# Onsager's bound, improved by the squares of the random-phase approximation: 6 electrons in 5 orbitals of the molecule ON1CO1

The molecule CH₃NO₂ (SMILES ON1CO1, with its heavy atoms numbered from the left). Bond lengths in Å: O1–N 1.40; N–C 1.41. We keep 6 electrons in 5 localized RHF/6-31G orbitals, and freeze the other 26. Filled in the mean field: 1 = σ(O1–N), 2 = σ(N–C), 3 = p(O4). Empty: 4 = σ*(O1–N), 5 = σ*(N–C). The exchange integrals (pq|pq) listed below are rounded up, to keep the repulsion positive.

H = Σ h_pq E_pq + ½ Σ (pq|rs) (E_pq E_rs − δ_qr E_ps), where E_pq = a†_p↑ a_q↑ + a†_p↓ a_q↓. It is defined by these rounded integrals, in millihartree, with h_pq = h_qp and (pq|rs) = (qp|rs) = (rs|pq). Any others are zero.
h11 = −3160, h22 = −3178, h33 = −2575, h44 = −2313, h55 = −2145, h12 = −193, h13 = −69, h14 = 285, h15 = −40, h23 = −8, h24 = 49, h25 = −278, h34 = 19, h35 = 2, h45 = 34
(11|11) = 757, (11|22) = 454, (11|33) = 284, (11|44) = 704, (11|55) = 418, (22|22) = 737, (22|33) = 339, (22|44) = 485, (22|55) = 651, (33|33) = 779, (33|44) = 298, (33|55) = 336, (44|44) = 709, (44|55) = 450, (55|55) = 634
(12|12) = 21, (13|13) = 3, (14|14) = 208, (15|15) = 17, (23|23) = 1, (24|24) = 25, (25|25) = 173, (34|34) = 10, (35|35) = 1, (45|45) = 22
(11|12) = 32, (11|13) = −9, (11|14) = 30, (11|15) = −5, (11|23) = 3, (11|24) = −31, (11|25) = 113, (11|34) = −35, (11|45) = −13, (22|12) = 21, (22|13) = 11, (22|14) = −124, (22|15) = 28, (22|24) = −8, (22|25) = 64, (22|34) = −11, (22|35) = 1, (22|45) = −5, (33|13) = 3, (33|14) = −44, (33|15) = 3, (33|23) = −1, (33|24) = 5, (33|25) = 1, (33|34) = 53, (33|35) = −3, (33|45) = 6, (44|12) = 24, (44|13) = −6, (44|14) = −5, (44|15) = −8, (44|23) = 2, (44|24) = −21, (44|25) = 133, (44|34) = −34, (44|45) = −2, (55|12) = 10, (55|13) = 10, (55|14) = −113, (55|15) = 22, (55|23) = −1, (55|24) = −1, (55|25) = 18, (55|34) = −8, (55|35) = 1, (55|45) = 1
(12|14) = −9, (12|15) = 14, (12|23) = 2, (12|24) = −21, (12|25) = 16, (12|34) = −1, (12|35) = 1, (12|45) = −17, (13|14) = −18, (13|15) = 1, (13|24) = 1, (13|25) = 3, (13|45) = 2, (14|15) = −9, (14|23) = 1, (14|24) = −2, (14|25) = −59, (14|34) = −7, (14|35) = 1, (14|45) = −12, (15|23) = 1, (15|24) = −15, (15|25) = −7, (15|34) = 1, (15|35) = 1, (15|45) = −16, (23|24) = −3, (23|25) = 1, (23|45) = −2, (24|25) = −7, (24|34) = 1, (24|35) = −1, (24|45) = 21, (25|34) = −10, (25|35) = −1, (25|45) = 6, (35|45) = −1

Proved bounds are rounded outwards, the gaps between them come from the printed numbers, and a number after “at most” is rounded up. Means, estimates and other approximate numbers below are rounded one at a time, so a list of them can miss its exact total in the last digit, and one that shows as zero may just be small. The bounds and gains that are used to compare choices come from unrounded coefficients, so a proof with rounded ones can differ from them. Choices that are combined are tuned again together, so their gains do not simply add.

The aim is to bound the lowest energy E of 6 electrons from below, by writing H as nonnegative operators plus a one-electron operator. Write E12 for E_pq with p = 1 and q = 2, n1 = E11, T12 = E12 + E21 and |A|² = A†A.

## The repulsion as a sum of squares

Measure the densities from their mean-field values: δn1 = n1 − 2, δn2 = n2 − 2, δn3 = n3 − 2, δn4 = n4 and δn5 = n5. Let X_pq be δn_p for p = q and T_pq for p < q, and W = ½ Σ (pq|rs) X_pq X_rs, summed over p ≤ q and r ≤ s. Then H − W = Σ h_pq E_pq + J − S. Here J is the mean field's Hartree potential less its Hartree energy, and S = ½ Σ (pr|rq) E_pq is the self-interaction:
J = −8854 + 2990 n1 + 3060 n2 + 2804 n3 + 2974 n4 + 2810 n5 + 106 T12 + 10 T13 − 276 T14 + 52 T15 + 4 T23 − 68 T24 + 356 T25 + 14 T34 − 4 T35 − 24 T45
S = 503 n1 + 478.5 n2 + 397 n3 + 487 n4 + 423.5 n5 + 22 T12 − 5 T13 − 6 T14 + 10.5 T15 − 0.5 T23 − 16 T24 + 58.5 T25 − 1.5 T34 − 8.5 T45

Completing the square in each X in turn (a Cholesky factorization) writes W as a sum of squares of Hermitian operators, whose weights are all positive: δn1 379, δn2 232, δn3 306, δn4 23, δn5 28, T12 8.8, T13 1.1, T14 43, T15 1.9, T23 0.37, T24 0.78, T25 34, T34 0.15, T35 0.14, T45 0.38. Dropping W, as Onsager did, leaves
H ≥ −8854 − 673 n1 − 596.5 n2 − 168 n3 + 174 n4 + 241.5 n5 − 109 T12 − 54 T13 + 15 T14 + 1.5 T15 − 3.5 T23 − 3 T24 + 19.5 T25 + 34.5 T34 − 2 T35 + 18.5 T45
A one-electron operator is least when the lowest eigenvectors of its matrix are filled with two electrons each. Its eigenvalues, rounded down, are −754.3, −522.1, −165.3, 172.8 and 246.7, so E ≥ −8854 − 2·754.3 − 2·522.1 − 2·165.3 = −11737.4. Here and below, weights and slacks are shown rounded, but the weights' signs and the bounds on the eigenvalues were checked in exact arithmetic.

## A trial state

H is small enough to diagonalize numerically, so we use the ground state and its energy to choose a short trial state, allowing up to seven configurations and 26 determinants in all. For an upper bound, mix these configurations, where |↑↓202⟩ means a†_1↑ a†_2↓ a†_3↑ a†_3↓ a†_5↑ a†_5↓ acting on the vacuum, and so on:
φ1 = |22200⟩
φ2 = |02220⟩
φ3 = |20202⟩
φ4 = |↑↑2↓↓⟩ + |↑↓2↑↓⟩ − 2|↑↓2↓↑⟩ − 2|↓↑2↑↓⟩ + |↓↑2↓↑⟩ + |↓↓2↑↑⟩
φ5 = |00222⟩
φ6 = |↑↓202⟩ − |↓↑202⟩
φ7 = |↑↓220⟩ − |↓↑220⟩
The determinant |22200⟩ has the energy −2·3160 − 2·3178 − 2·2575 + 757 + 737 + 779 + 4·454 + 4·284 + 4·339 − 2·21 − 2·3 − 2·1 = −11295. By the Slater–Condon rules, the lower triangle of ⟨φi|H + 11295|φj⟩ is
φ1: 0
φ2: 208, 1804
φ3: 173, 0, 1815
φ4: 354, 252, 252, 23508
φ5: 0, 173, 208, 354, 3621
φ6: 14, 0, −268, 216, −4, 3874
φ7: 4, −244, 0, 210, −14, 44, 3406
Take ψ = 500 φ1 − 56 φ2 − 47 φ3 − 6 φ4 + 6 φ5 − 5 φ6 − 4 φ7. Then ⟨ψ|H + 11295|ψ⟩ = −11351475 and ⟨ψ|ψ⟩ = 255895, so E ≤ −11295 − 11351475/255895 ≤ −11339.3.

## Where the slack is

Dropping W treats every X as if it could stay at zero. But in |22200⟩ a transition density T_ia, from an orbital i to an emptier orbital a, has ⟨T_ia²⟩ = n_i − n_a, so the loss should be near ½ Σ (n_i − n_a)(ia|ia) = 208 + 17 + 25 + 173 + 10 + 1 = 434. The bounds are in fact about 398.1 apart, of which ⟨W⟩ in ψ is 351.3, and 46.8 is the one-electron operator's mean in ψ above its minimum.

## Squares that nearly vanish on the ground state

The de-excitation E_ia gives zero on the mean-field state, so a square built around it wastes little. With a little T_ia added, w E_ia + c T_ia = (w + c) E_ia + c E_ai has the form of an annihilation operator of the random-phase approximation. For any C = Σ c_pq X_pq and w > 0,
|w E_ia + C|²/w = w E_ai E_ia + ½ (T_ia C + C T_ia) + C²/w + ½ [E_ai − E_ia, C].
The two middle terms come out of W. The commutator is a one-electron operator, by [E_pq, E_rs] = δ_qr E_ps − δ_ps E_rq. The first term has to be paid for by the gap between the two orbitals' levels, which are the coefficients of n_i and n_a in the bound on H above. The operator E_ai E_ia is at most 2, and vanishes if a is empty or i is full, so for any split w = u + v with u, v ≥ 0,
2u (2 − n_i) + 2v n_a − w E_ai E_ia ≥ 0.
Subtracting this from H raises level i by 2u and lowers level a by 2v. For an estimate take C = c T_ia alone. It uses up the term ½ K T_ia² of W, where K = (ia|ia), when c + c²/w = K/2, and its commutator c (n_a − n_i) then gains c for each electron that i has more than a. The levels meet when 2w + 2c reaches their gap Δ, which gives c = KΔ/(2K + 2Δ).

| excitation i → a | K | Δ | c | w | estimated gain |
| --- | --- | --- | --- | --- | --- |
| 1 → 4 | 208 | 847 | 83.5 | 340 | 167 |
| 1 → 5 | 17 | 914.5 | 8.3 | 449 | 17 |
| 2 → 4 | 25 | 770.5 | 12 | 373 | 24 |
| 2 → 5 | 173 | 838 | 71.7 | 347 | 143 |
| 3 → 4 | 10 | 342 | 5 | 166 | 10 |
| 3 → 5 | 1 | 409.5 | 0.5 | 204 | 1 |

Excitations that share an orbital have to share its distance from the Fermi level, so begin with the best set that share none, leaving out any that gains under a tenth as much as the largest. That is 1 → 4 and 2 → 5, for an estimated gain of 310. Once T_ia² is used up, W can stay positive only if its other terms with T_ia go too. So each further X_pq enters C with about (ia|pq)/(1 + 2c/w), less whatever any other squares already take of that coupling. Since all the levels have to fit around one Fermi level, we take w and its split into u and v from a numerical optimization of every coefficient, and then tune them to suit this rule for C.

For 1 → 4 take u = 280 and v = 0:
1120 − 560 n1 − 280 E41E14 ≥ 0
|280 E14 + C14|²/280 ≥ 0, with C14 = 79.8 T14 + 26 δn1 − 75.8 δn2 − 28.2 δn3 + 4.7 δn4 − 71.5 δn5 − 4.8 T12 − 11.4 T13 − 6.2 T15 + 0.7 T23 − 1.7 T24 − 19.6 T25 − 5.1 T34 + 0.6 T35 − 7.3 T45
½ [E41 − E14, C14] = −79.8 n1 + 79.8 n4 + 0.85 T12 + 2.55 T13 + 10.65 T14 + 3.65 T15 − 2.4 T24 − 5.7 T34 − 3.1 T45

For 2 → 5 take u = 250 and v = 17:
1000 − 500 n2 + 34 n5 − 267 E52E25 ≥ 0
|267 E25 + C25|²/267 ≥ 0, with C25 = 67.8 T25 + 77.3 δn1 + 35.4 δn2 − 2 δn3 + 88.6 δn4 + 5.3 δn5 + 10.2 T12 + 0.9 T13 − 18.7 T14 − 5.2 T15 + 0.7 T23 − 4.8 T24 − 7.1 T34 − 0.6 T35 + 3.3 T45
½ [E52 − E25, C25] = −67.8 n2 + 67.8 n5 + 2.6 T12 + 5.1 T15 + 0.3 T23 − 1.65 T24 + 15.05 T25 + 0.35 T35 − 2.4 T45

Subtract all these nonnegative operators from H. An exact Cholesky factorization confirms that what remains of W is still a sum of squares. Its terms in the T_ia² are roughly
0.15 T14² + 8.3 T15² + 12 T24² + 0.11 T25² + 4.7 T34² + 0.50 T35²
Dropping it leaves
H ≥ −10974 − 33.2 n1 − 28.7 n2 − 168 n3 + 94.2 n4 + 139.7 n5 − 112.45 T12 − 56.55 T13 + 4.35 T14 − 7.25 T15 − 3.8 T23 + 1.05 T24 + 4.45 T25 + 40.2 T34 − 2.35 T35 + 24 T45
Its eigenvalues, rounded down, are −207.9, −115.2, 85.8, 89.4 and 151.7, so E ≥ −10974 − 2·207.9 − 2·115.2 + 2·85.8 = −11448.6.

The lower bound is at most 109.3 below the upper bound. Evaluating each nonnegative part in ψ shows where that slack lies.

| part | slack |
| --- | --- |
| the bound on E41E14 | 7.3 |
| the square for 1 → 4 | 11.6 |
| the bound on E52E25 | 5.0 |
| the square for 2 → 5 | 10.4 |
| what remains of W | 54.1 |
| the one-electron part | 20.8 |
| rounding of the total and of the rows above | 0.1 |

## What to add next

- A square for another excitation takes its exchange integral out of W, but competes for the same gaps.
- The bound on E_ai E_ia is loose when both electrons have moved from i to a. Squares of pair operators can put that slack to use. A plain square leaves a loss of K − 2c = K²/(K + Δ), which is roughly twice the pair's true correlation energy, so they should win back about half of that.
- Any sum q of the δn is an integer, so q(q + 1) ≥ 0 and q(q − 1) ≥ 0. Subtracting a multiple of the first spends some of W to lower those orbitals' levels, and of the second to raise them, which can leave more room for u and v.
- A leftover term in T_ia lets the one-electron part mix i and a without paying any repulsion. Centring the squares on another density adds that density's potential, which can cancel the term.

With every coefficient optimized numerically, the inequalities used so far would give about −11447.1. The table has a selection of candidates. The last column is how much each candidate would add to that, optimized in the same way (computed, not proved).

| candidate | evidence | gain |
| --- | --- | --- |
| a square for 1 → 5 | what remains of W's T15² term is 16 in ψ, and level 5 is now 173 above level 1 | 10.1 |
| a square for 2 → 4 | what remains of W's T24² term is 24 in ψ, and level 4 is now 123 above level 2 | 10.8 |
| a square for 3 → 4 | what remains of W's T34² term is 9 in ψ, and level 4 is now 262 above level 3 | 18.2 |
| a square for 3 → 5 | what remains of W's T35² term is 1 in ψ, and level 5 is now 308 above level 3 | 1.2 |
| pair squares for 1 → 4 | ½ K²/(K + Δ) ≈ 20.5 | 15.0 |
| pair squares for 2 → 5 | ½ K²/(K + Δ) ≈ 14.8 | 13.2 |
| an upward shift of levels 1 and 4 | now at −33 and 94 | 0.5 |
| a downward shift of levels 2 and 5 | now at −29 and 140 | 0.0 |
| new centres | T34 has the coefficient 40, and level 4 is now 262 above level 3 | 4.7 |

Go through the best candidates in order of gain, keeping each that still adds enough to those already kept, up to three now and two more in a second and last round. What counts as enough is set afresh in each round, from its best gain and the distance to the upper bound. Take a square for 3 → 4, pair squares for 1 → 4 and pair squares for 2 → 5, for a bound of about −11398.1.

After that the others would add: a square for 1 → 5, 12.1; a square for 2 → 4, 11.6; a square for 3 → 5, 0.8; an upward shift of levels 1 and 4, 0.2; a downward shift of levels 2 and 5, 0.0; new centres, 1.9.

Take a square for 1 → 5 and a square for 2 → 4 as well, for a bound of about −11373.0.

## The improved proof

Start again from Onsager's form of H, with new weights and with operators D in place of the C. The weights are found as before, and the D follow the same rule as the C. With that rule and the rounding, the proof can fall short of the optimized bound.

With the pair operator P_p = a_p↓ a_p↑, the bound on E_ai E_ia still holds after subtracting 2u |P_i†|² + 2v |P_a|². Put in their place 2u |P_i† + t P_a†|² + 2v |P_a + t P_i|², which nearly vanish if −t is near the amplitude for moving the pair from i to a. Since 2 (P_a†P_i + P_i†P_a) = T_ia² − 2 E_ai E_ia + n_a − n_i, 2|P_i|² ≤ n_i and 2|P_a†|² ≤ 2 − n_a, that gives
2u (2 − n_i) + 2v n_a + ½ s (T_ia² + n_a − n_i) + u t² (2 − n_a) + v t² n_i − w E_ai E_ia ≥ 0,
where s = 2 (u + v) t and w = u + v + s. We round u t² and v t² up.

For 1 → 4 take u = 240, v = 0 and s = 73, so that t ≈ 0.15:
971.2 − 516.5 n1 + 30.9 n4 + 36.5 T14² − 313 E41E14 ≥ 0
|313 E14 + D14|²/313 ≥ 0, with D14 = 55.8 T14 + 30.8 δn1 − 86.8 δn2 − 31.4 δn3 + 6.4 δn4 − 82.5 δn5 − 5.2 T12 − 13.2 T13 − 6.5 T15 + 0.8 T23 − 2 T24 − 23.7 T25 − 5.1 T34 + 0.7 T35 − 8.6 T45
½ [E41 − E14, D14] = −55.8 n1 + 55.8 n4 + T12 + 2.55 T13 + 12.2 T14 + 4.3 T15 − 2.6 T24 − 6.6 T34 − 3.25 T45

For 2 → 5 take u = 190, v = 12 and s = 61, so that t ≈ 0.15:
768.8 − 410.2 n2 + 50.1 n5 + 30.5 T25² − 263 E52E25 ≥ 0
|263 E25 + D25|²/263 ≥ 0, with D25 = 46 T25 + 85.6 δn1 + 37.8 δn2 − δn3 + 97.8 δn4 + 4.2 δn5 + 11.2 T12 + 0.8 T13 − 19.9 T14 − 5.3 T15 + 0.8 T23 − 5 T24 − 6.7 T34 − 0.7 T35 + 3.5 T45
½ [E52 − E25, D25] = −46 n2 + 46 n5 + 2.65 T12 + 5.6 T15 + 0.35 T23 − 1.75 T24 + 16.8 T25 + 0.4 T35 − 2.5 T45

For 3 → 4 take u = 56 and v = 0:
224 − 112 n3 − 56 E43E34 ≥ 0
|56 E34 + D34|²/56 ≥ 0, with D34 = 4.3 T34 − 25.4 δn1 − 10.4 δn2 + 44.8 δn3 − 24.7 δn4 − 9.2 δn5 − 0.5 T12 − 0.4 T13 − 0.9 T14 + 0.3 T15 + 0.1 T23 + 0.4 T24 − 1.4 T25 − 0.1 T45
½ [E43 − E34, D34] = −4.3 n3 + 4.3 n4 + 0.45 T13 − 0.2 T14 − 0.2 T23 + 0.05 T24 + 34.75 T34 + 0.05 T35

For 1 → 5 take u = 1 and v = 36:
4 − 2 n1 + 72 n5 − 37 E51E15 ≥ 0
|37 E15 + D15|²/37 ≥ 0, with D15 = 6.4 T15 − 4.2 δn1 + 19.1 δn2 + 1.6 δn3 − 5.4 δn4 + 14.4 δn5 + 7.9 T12 + 0.5 T13 − 0.8 T14 + 0.4 T23 − 6.4 T24 − 0.7 T25 + 0.2 T34 + 0.6 T35 − 9.4 T45
½ [E51 − E15, D15] = −6.4 n1 + 6.4 n5 + 0.35 T12 − 0.3 T13 + 4.7 T14 − 9.3 T15 + 3.95 T25 + 0.25 T35 − 0.4 T45

For 2 → 4 take u = 22 and v = 0:
88 − 44 n2 − 22 E42E24 ≥ 0
|22 E24 + D24|²/22 ≥ 0, with D24 = 8.1 T24 − 16.3 δn1 − 0.5 δn2 + 2.5 δn3 − 10.7 δn4 + 1.8 δn5 − 10.2 T12 + 0.6 T13 − 0.1 T14 − 3.8 T15 − 1.6 T23 − 0.4 T25 + 0.2 T34 − 0.5 T35 + 10.2 T45
½ [E42 − E24, D24] = −8.1 n2 + 8.1 n4 + 0.05 T12 − 5.1 T14 − 0.1 T23 + 5.1 T24 − 5.1 T25 − 0.8 T34 − 0.2 T45

Subtract all these nonnegative operators from H. An exact Cholesky factorization confirms that what remains of W is still a sum of squares. Its terms in the T_ia² are roughly
0.21 T14² + 0.093 T15² + 0.20 T24² + 0.10 T25² + 0.11 T34² + 0.48 T35²
Dropping it leaves
H ≥ −10910 − 92.3 n1 − 88.2 n2 − 51.7 n3 + 74.9 n4 + 67 n5 − 113.05 T12 − 56.7 T13 + 3.4 T14 + 0.9 T15 − 3.55 T23 − 3.8 T24 + 3.85 T25 + 7.15 T34 − 2.7 T35 + 24.85 T45
Its eigenvalues, rounded down, are −215.1, −57.4, 39, 46.8 and 96.2, so E ≥ −10910 − 2·215.1 − 2·57.4 + 2·39 = −11377.

The lower bound is at most 37.7 below the upper bound. Evaluating each nonnegative part in ψ shows where that slack lies.

| part | slack |
| --- | --- |
| the bound on E41E14 | 1.2 |
| the square for 1 → 4 | 2.3 |
| the bound on E52E25 | 1.8 |
| the square for 2 → 5 | 3.2 |
| the bound on E43E34 | 0.0 |
| the square for 3 → 4 | 0.7 |
| the bound on E51E15 | 1.4 |
| the square for 1 → 5 | 4.5 |
| the bound on E42E24 | 0.9 |
| the square for 2 → 4 | 7.4 |
| what remains of W | 4.9 |
| the one-electron part | 9.4 |

## Result

So −11377.0 ≤ E ≤ −11339.3 is proved for this Hamiltonian. The window is 37.7 millihartree wide, against the 44.3 by which the upper bound lies below the mean-field determinant. Diagonalizing in floating point gives E ≈ −11340.5, which isn't part of the proof.